Bounds on CH₂⁶⁺ (line, R = 1.5 bohr) carried over from other molecules

Two electrons move in the continuum around fixed nuclei: C, H(1) and H(2) lie on a line in that order, with spacing R, where R = 1.5. In atomic units Ĥ = h₁ + h₂ + 1/r₁₂, with h = −∇²/2 − 6/r_C − 1/r_H(1) − 1/r_H(2). Energies omit the nuclear repulsion, 1/1.5 + 6/1.5 + 6/3 ≈ 6.667. The point group is C∞v, of whose rotations about the z axis only multiples of 45° are used to sort the states. How well do certified results for other charges and sizes bound the energy E of its lowest singlet and triplet, with no new integral?

Bounds are rounded outwards (lower ones down, upper ones up), with L/κ and its weighted sum rounded down and the cost of missing charge up. Percentages come from the printed numbers.

Let another molecule have the certified lower bound L, and fit on some of these centres when enlarged κ times. Scaling gives κT − ΣZ/r + 1/r₁₂ ≥ L/κ with its charges Z, where T is the kinetic energy. From a library of solved molecules of comparable charge and size, a linear program picks some, with weights w that use no more repulsion than Ĥ has (Σw ≤ 1), and leave a share t = 1 − Σwκ ≥ 0 of T. If charges totalling z are missing once w is rounded down, they and tT are bounded like a hydrogenic atom, which costs z²/t for singlets and 5z²/(8t) for triplets. Then E is at least Σ wL/κ less that cost. Each row names a molecule, its charges and the centres that it is put on, and κ is the first two centres' distance here over that in the molecule (rounded up if irrational).

singlets of diatomics | L | κ | Z at C | Z at H(1) | Z at H(2) | L/κ | w
BLi⁶⁺ (5, 3) on C, H(1) | −24.434 | 1.5/2.5 = 0.6 | 5 | 3 | 0 | −40.724 | 1/3
BLi⁶⁺ (5, 3) on C, H(2) | −24.434 | 3/2.5 = 1.2 | 5 | 0 | 3 | −20.362 | 1/6
NH⁶⁺ (7, 1) on C, H(2) | −45.582 | 3/2.5 = 1.2 | 7 | 0 | 1 | −37.985 | 0.5
weighted sum |  | 1 | 6 | 1 | 1 | −35.9609 | 1

No charge is missing, so E ≥ −35.9609.

singlets of up to three centres | L | κ | Z at C | Z at H(1) | Z at H(2) | L/κ | w
CHeH⁷⁺ (6, 1, 2) on C, H(1), H(2) | −35.076 | 1.5/1.5 = 1 | 6 | 1 | 2 | −35.076 | 0.2
CHeH⁷⁺ (6, 2, 1) on C, H(1), H(2) | −35.745 | 1.5/1.5 = 1 | 6 | 2 | 1 | −35.745 | 4/15
LiHe³⁺ (3, 2) on C, H(1) | −8.620 | 1.5/3 = 0.5 | 3 | 2 | 0 | −17.240 | 1/15
BH⁴⁺ (5, 1) on C, H(1) | −23.032 | 1.5/2 = 0.75 | 5 | 1 | 0 | −30.710 | 2/15
NH⁶⁺ (7, 1) on C, H(2) | −45.582 | 3/2.5 = 1.2 | 7 | 0 | 1 | −37.985 | 1/3
weighted sum |  | 1 | 6 | 1 | 1 | −34.4529 | 1

No charge is missing, so E ≥ −34.4529. From above, the library's best singlet trial function for this shape, that of CHeH⁷⁺ (6, 1, 2) on C, H(1), H(2), with κ = 1, has T ≤ 32.400, 1/r₁₂ ≤ 3.439 and Σ1/r ≥ 11.373 at C, 1.336 at H(1) and 0.667 at H(2), so E ≤ 32.400 + (3.439 − 6·11.373 − 1.336 − 0.667) ≤ −34.402.

triplets of diatomics | L | κ | Z at C | Z at H(1) | Z at H(2) | L/κ | w
BHe⁵⁺ (5, 2) on C, H(1) | −17.010 | 1.5/2.5 = 0.6 | 5 | 2 | 0 | −28.350 | 8/33
BHe⁵⁺ (5, 2) on C, H(1) | −17.661 | 1.5/2 = 0.75 | 5 | 2 | 0 | −23.548 | 4/33
BLi⁶⁺ (5, 3) on C, H(2) | −19.815 | 3/2.5 = 1.2 | 5 | 0 | 3 | −16.513 | 5/22
NH⁶⁺ (7, 1) on C, H(2) | −30.191 | 3/2.5 = 1.2 | 7 | 0 | 1 | −25.160 | 7/22
FLi¹⁰⁺ (9, 3) on C, H(1) | −55.059 | 1.5/1.25 = 1.2 | 9 | 3 | 0 | −45.883 | 1/11
weighted sum |  | 1 | 6 | 1 | 1 | −25.6567 | 1

No charge is missing, so E ≥ −25.6567.

triplets of up to three centres | L | κ | Z at C | Z at H(1) | Z at H(2) | L/κ | w
CHeH⁷⁺ (6, 1, 2) on C, H(1), H(2) | −24.602 | 1.5/1.5 = 1 | 6 | 1 | 2 | −24.602 | 0.5
BH⁴⁺ (5, 1) on C, H(1) | −15.928 | 1.5/2 = 0.75 | 5 | 1 | 0 | −21.238 | 0.384
CH⁵⁺ (6, 1) on C, H(1) | −23.370 | 1.5/1.25 = 1.2 | 6 | 1 | 0 | −19.475 | 0.115
weighted sum |  | 0.926 | 5.61 | 0.999 | 1 | −22.6961 | 0.999

With z = 0.39 + 0.001 and t = 0.074, E ≥ −22.6961 − 1.2913 = −23.9874. From above, the library's best triplet trial function for this shape, that of CHeH⁷⁺ (6, 1, 2) on C, H(1), H(2), with κ = 1, has T ≤ 20.668, 1/r₁₂ ≤ 0.972 and Σ1/r ≥ 7.099 at C, 1.925 at H(1) and 0.857 at H(2), so E ≤ 20.668 + (0.972 − 6·7.099 − 1.925 − 0.857) ≤ −23.736.

Solving this system directly shows the losses. In brackets is each bound's distance from the direct upper bound, relative to the ionization energy (the ion's ground energy, from a separate trial function, less this level's upper bound: −19.001 + 34.407 = 15.406 for ¹Σ⁺, −19.001 + 23.789 = 4.788 for ³Σ⁺):

spin | direct enclosure | direct, without electron repulsion | carried lower bounds | carried upper bound
singlet | [−34.4077560, −34.4077094] | −38.014 (23%) | −35.9609 (10%), −34.4529 (0.29%) | −34.402 (0.037%)
triplet | [−23.79057, −23.78937] | −24.911 (23%) | −25.6567 (39%), −23.9874 (4.1%) | −23.736 (1.1%)

The carried bounds alone put the triplet at least 10.4146 above the singlet.